The anatomy of a DQG certificate for 1-azabutadiene (H₂CCHCHNH), (10e, 10o)

The model geometry is planar Cs, with these bond lengths in Å: C1–C2 1.33; C2–C3 1.46; C3–N 1.26; C1–H1 1.08; C1–H2 1.08; C2–H3 1.08; C3–H4 1.09; N–H5 1.02. Angles: C3–C2–C1 123°, N–C3–C2 128°, H3–C2–C1 121°, H1–C1–C2 122°, H2–C1–C2 121°, H4–C3–C2 116°, H5–N–C3 114°. Dihedrals: N–C3–C2–C1 180°, C3–C2–C1–H1 180°, H5–N–C3–C2 0°. H is the Coulomb Hamiltonian of 10 electrons in the 10 natural orbitals of a ¹A′ CASSCF/def2-SVP solution, with 10 inner orbitals (10 a′) kept full. This finite model is defined by its integrals in double precision, and its lower bounds say nothing about the continuum.

Orbitals (Cs labels; main atomic weights):
1 (a′): σ(C1–C2); C1 2p 32%, C2 2p 31%, C2 2s 12%
2 (a′): σ(C3–N); N 2p 46%, C3 2p 26%
3 (a′): σ(N–H5); N 2p 54%, H5 1s 37%
4 (a″): π(C–C, C–N); C3 2p 35%, N 2p 27%, C2 2p 25%
5 (a″): π(C1–C2, C3–N); C1 2p 35%, N 2p 29%, C2 2p 25%
6 (a″): π*(C1–C2, C3–N); C1 2p 36%, N 2p 24%, C2 2p 21%
7 (a″): π*(C–C, C–N); C3 2p 36%, C2 2p 29%, N 2p 19%
8 (a′): σ*(N–H5); H5 1s 46%, N 2p 21%
9 (a′): σ*(C3–N); N 2p 30%, C3 2p 19%, C3 2s 18%
10 (a′): σ*(C1–C2); C2 2p 23%, C1 2p 20%, C1 2s 19%

The determinant Φ with occupations |2222200000⟩ lies at −170.7905 hartree. E is H's lowest singlet eigenvalue, in millihartree (mEh) from there, and −E will be called the correlation energy. Which spin and symmetry blocks of the D, Q and G conditions carry the lower bound, and which squares hold its slack?

Energy bounds are rounded outwards (lower ones down, upper ones up). The gaps and percentages that follow come from the printed numbers, except the channels' shares in Φ and Ψ, which are rounded to add up to 100%.

⟨H⟩ is linear in the one- and two-electron density matrices (the moments), so its minimum under conditions that every state obeys is a lower bound, here certified in interval arithmetic. The minimizing moments are called the optimum. With annihilators a, occupations n = a†a and their total N, ⟨B†B⟩ ≥ 0 for any linear combination B of monomials aa (D), a†a† (Q) or a†a (G). The moments are spin-invariant, and obey the sum rules ⟨X(N − 10)⟩ = ⟨XS_z⟩ = 0 for X = 1 or a†a. So the 10 electrons form 15 singlet and 30 triplet pairs, as do the 10 holes. The singlet operators are P(p,q) = (a_p↑a_q↓ + a_q↑a_p↓)/√2, P(p,p) = a_p↑a_p↓ and C(p,q) = (a†_p↑a_q↑ + a†_p↓a_q↓)/√2, and the triplets are represented by R(p,q) = a_p↑a_q↑ and M(p,q) = a†_p↑a_q↓. Each condition thus splits into a singlet and a triplet channel, which are matrices with a row for each operator.

Full CI (9,772 ¹A′ functions) gives a state Ψ with the leading weights |2222200000⟩ 0.906, |2221111000⟩ 0.022, |2222020000⟩ 0.019, |2220220000⟩ 0.0055, |2202200200⟩ 0.0053, |2220202000⟩ 0.0039 and occupations 1.984, 1.981, 1.978, 1.945, 1.915, 0.089, 0.051, 0.022, 0.019, 0.015. Ψ proves E ≤ −145.41 and is numerically exact, so a lower bound's gap to that is its own slack. DQG gives E ≥ −156.72 in 5.2 s, a gap of 11.31 mEh, or 7.8% of the correlation energy.

The multipliers found write H − L = Σ w B†B, with L the bound and w ≥ 0 in mEh, up to the sum rules and the spin average. So in Φ the squares add up to −L = 156.72 mEh. These are the largest, with the leading terms of each normalized B (all such details are uncertified).
block | terms of B that annihilate Φ | its other terms | w | ⟨B†B⟩ in Φ | product
G singlet A′ | 0.52 C(1,10) + 0.43 C(2,10) − 0.39 C(1,9) + … | 0.10 C(7,5) + 0.10 C(6,4) + 0.09 C(1,1) − 0.08 C(2,2) − 0.05 C(4,4) + … | 1304 | 0.031 | 40.4
G singlet A′ | −0.29 C(2,9) + 0.28 C(10,10) + 0.27 C(6,7) + … | 0.29 C(1,1) − 0.25 C(3,3) − 0.16 C(2,2) + 0.09 C(5,5) + 0.06 C(6,5) + … | 2327 | 0.013 | 30.3
G singlet A′ | 0.61 C(1,10) − 0.50 C(2,9) − 0.23 C(2,8) + … | −0.16 C(1,1) + 0.09 C(6,5) + 0.08 C(2,2) + 0.08 C(7,4) + 0.08 C(3,3) + … | 1156 | 0.022 | 25.4
G triplet A′ | 0.54 M(2,9) + 0.51 M(3,8) + 0.32 M(2,8) + … | −0.07 M(8,3) − 0.05 M(9,2) + 0.04 M(7,4) + 0.04 M(6,5) − 0.04 M(6,4) + … | 726 | 0.015 | 10.9
That is 68% of the sum.

In Ψ they add up to the gap, and the bound would be exact if every B annihilated Ψ. These are the largest there.
block | terms of B that annihilate Φ | its other terms | w | ⟨B†B⟩ in Ψ | product
G singlet A′ | −0.29 C(2,9) + 0.28 C(10,10) + 0.27 C(6,7) + … | 0.29 C(1,1) − 0.25 C(3,3) − 0.16 C(2,2) + 0.09 C(5,5) + 0.06 C(6,5) + … | 2327 | 0.00023 | 0.535
D triplet A′ | 0.59 R(2,9) − 0.57 R(1,10) + 0.28 R(3,8) + … | none above 0.01 | 1198 | 0.00041 | 0.491
G singlet A′ | 0.58 C(4,6) + 0.55 C(5,7) − 0.24 C(4,7) + … | −0.11 C(4,4) + 0.09 C(2,2) + 0.09 C(6,4) + 0.07 C(7,5) + 0.07 C(1,1) + … | 342 | 0.0013 | 0.445
G singlet A′ | 0.61 C(1,10) − 0.50 C(2,9) − 0.23 C(2,8) + … | −0.16 C(1,1) + 0.09 C(6,5) + 0.08 C(2,2) + 0.08 C(7,4) + 0.08 C(3,3) + … | 1156 | 0.00039 | 0.451
That is 17% of the sum.

Each channel's share of those two sums, over all its squares before rounding, and the bound without it:
channel | rows | in Φ | in Ψ | E ≥ without it | factor on the gap
D singlet | 55 | 6% | 5% | −160.88 | ×1.37
D triplet | 45 | < 1% | 10% | −158.22 | ×1.13
Q singlet | 55 | 4% | 4% | −159.94 | ×1.28
Q triplet | 45 | < 1% | 3% | −156.90 | ×1.02
G singlet | 100 | 74% | 62% | −2000 | ×164
G triplet | 100 | 16% | 16% | −172.1 | ×2.36

Without the G singlet, the optimum violates G, for example on orbitals 4 [π(C–C, C–N)], 5 [π(C1–C2, C3–N)], 6 [π*(C1–C2, C3–N)] and 7 [π*(C–C, C–N)]. Take B₁ = a†₅↑a₄↑ and B₂ = a†₆↑a₇↑.
rounded mean of | Ψ | optimum
B₁†B₁ = n₄↑(1−n₅↑) = n₄↑ − n₄↑n₅↑ | 0.041 | 0.182
B₂†B₂ = (1−n₆↑)n₇↑ = n₇↑ − n₆↑n₇↑ | 0.024 | 0.123
B₁†B₂ = a†₄↑a₅↑a†₆↑a₇↑ = a†₄↑a†₆↑a₇↑a₅↑ | −0.015 | −0.268
In the last column the cross term's size exceeds the Cauchy–Schwarz limit √(0.182×0.123) = 0.150. For B = B₁ + B₂, ⟨B†B⟩ = 0.182 + 0.123 − 2×0.268 = −0.231, against 0.035 in Ψ.

Without the G triplet, the optimum violates G, for example on orbitals 4 [π(C–C, C–N)], 5 [π(C1–C2, C3–N)], 6 [π*(C1–C2, C3–N)] and 7 [π*(C–C, C–N)]. Take B₁ = a†₇↑a₄↓, B₂ = a†₆↑a₅↓ and B₃ = a†₄↑a₇↓.
rounded mean of | Ψ | optimum
B₁†B₁ = n₄↓(1−n₇↑) = n₄↓ − n₄↓n₇↑ | 0.959 | 0.963
B₂†B₂ = n₅↓(1−n₆↑) = n₅↓ − n₅↓n₆↑ | 0.941 | 0.941
B₃†B₃ = (1−n₄↑)n₇↓ = n₇↓ − n₄↑n₇↓ | 0.012 | 0.022
B₁†B₂ = a†₄↓a₇↑a†₆↑a₅↓ = −a†₄↓a†₆↑a₇↑a₅↓ | 0.017 | 0.015
B₁†B₃ = a†₄↓a₇↑a†₄↑a₇↓ = −a†₄↑a†₄↓a₇↓a₇↑ | 0.065 | 0.129
B₂†B₃ = a†₅↓a₆↑a†₄↑a₇↓ = −a†₄↑a†₅↓a₇↓a₆↑ | 0.081 | 0.107
For B = B₁ + B₂ − 7B₃, the last column gives ⟨B†B⟩ = 0.963 + 0.941 + 49×0.022 + 2×0.015 − 14×0.129 − 14×0.107 = −0.292, against 0.478 in Ψ.

Without the D singlet, the optimum violates D, for example on orbitals 5 [π(C1–C2, C3–N)], 6 [π*(C1–C2, C3–N)] and 9 [σ*(C3–N)]. Take B₁ = a₅↓a₅↑, B₂ = a₆↓a₆↑ and B₃ = a₉↓a₉↑.
rounded mean of | Ψ | optimum
B₁†B₁ = n₅↑n₅↓ | 0.9402 | 0.9386
B₂†B₂ = n₆↑n₆↓ | 0.0266 | 0.0353
B₃†B₃ = n₉↑n₉↓ | 0.0027 | 0.0025
B₁†B₂ = a†₅↑a†₅↓a₆↓a₆↑ | −0.1366 | −0.1711
B₁†B₃ = a†₅↑a†₅↓a₉↓a₉↑ | −0.0055 | −0.0164
B₂†B₃ = a†₆↑a†₆↓a₉↓a₉↑ | 0.0015 | −0.0053
For B = B₁ + 4B₂ + 4B₃, the last column gives ⟨B†B⟩ = 0.9386 + 16×0.0353 + 16×0.0025 − 8×0.1711 − 8×0.0164 − 32×0.0053 = −0.1262, against 0.3202 in Ψ.

Without the Q singlet, the optimum violates Q, for example on orbitals 3 [σ(N–H5)], 5 [π(C1–C2, C3–N)] and 6 [π*(C1–C2, C3–N)]. Take B₁ = a†₆↑a†₆↓, B₂ = a†₅↑a†₅↓ and B₃ = a†₃↑a†₃↓.
rounded mean of | Ψ | optimum
B₁†B₁ = (1−n₆↑)(1−n₆↓) = 1 − n₆↑ − n₆↓ + n₆↑n₆↓ | 0.9376 | 0.9327
B₂†B₂ = (1−n₅↑)(1−n₅↓) = 1 − n₅↑ − n₅↓ + n₅↑n₅↓ | 0.0247 | 0.0328
B₃†B₃ = (1−n₃↑)(1−n₃↓) = 1 − n₃↑ − n₃↓ + n₃↑n₃↓ | 0.0079 | 0.0092
B₁†B₂ = a₆↓a₆↑a†₅↑a†₅↓ = a†₅↑a†₅↓a₆↓a₆↑ | −0.1366 | −0.1701
B₁†B₃ = a₆↓a₆↑a†₃↑a†₃↓ = a†₃↑a†₃↓a₆↓a₆↑ | −0.0052 | −0.0210
B₂†B₃ = a₅↓a₅↑a†₃↑a†₃↓ = a†₃↑a†₃↓a₅↓a₅↑ | 0.0011 | −0.0062
For B = B₁ + 4B₂ + 3B₃, the last column gives ⟨B†B⟩ = 0.9327 + 16×0.0328 + 9×0.0092 − 8×0.1701 − 6×0.0210 − 24×0.0062 = −0.0953, against 0.3063 in Ψ.

Without the D triplet, the optimum violates D, for example on orbitals 3 [σ(N–H5)], 8 [σ*(N–H5)] and 9 [σ*(C3–N)]. Take B₁ = a₉↑a₃↑ and B₂ = a₈↑a₃↑.
rounded mean of | Ψ | optimum
B₁†B₁ = n₃↑n₉↑ | 0.0071 | 0.0062
B₂†B₂ = n₃↑n₈↑ | 0.0026 | 0.0013
B₁†B₂ = n₃↑a†₉↑a₈↑ | 0.0037 | 0.0037
In the last column the cross term's size exceeds the Cauchy–Schwarz limit √(0.0062×0.0013) = 0.0028. For B = B₁ − 2B₂, ⟨B†B⟩ = 0.0062 + 4×0.0013 − 4×0.0037 = −0.0034, against 0.0027 in Ψ.

Dropping a single symmetry block of G gives these lower bounds, and factors on the gap.
symmetry | rows | singlet | triplet
A′ | 52 | −1979 (×162) | −171.7 (×2.32)
A″ | 48 | −165.33 (×1.76) | −156.97 (×1.02)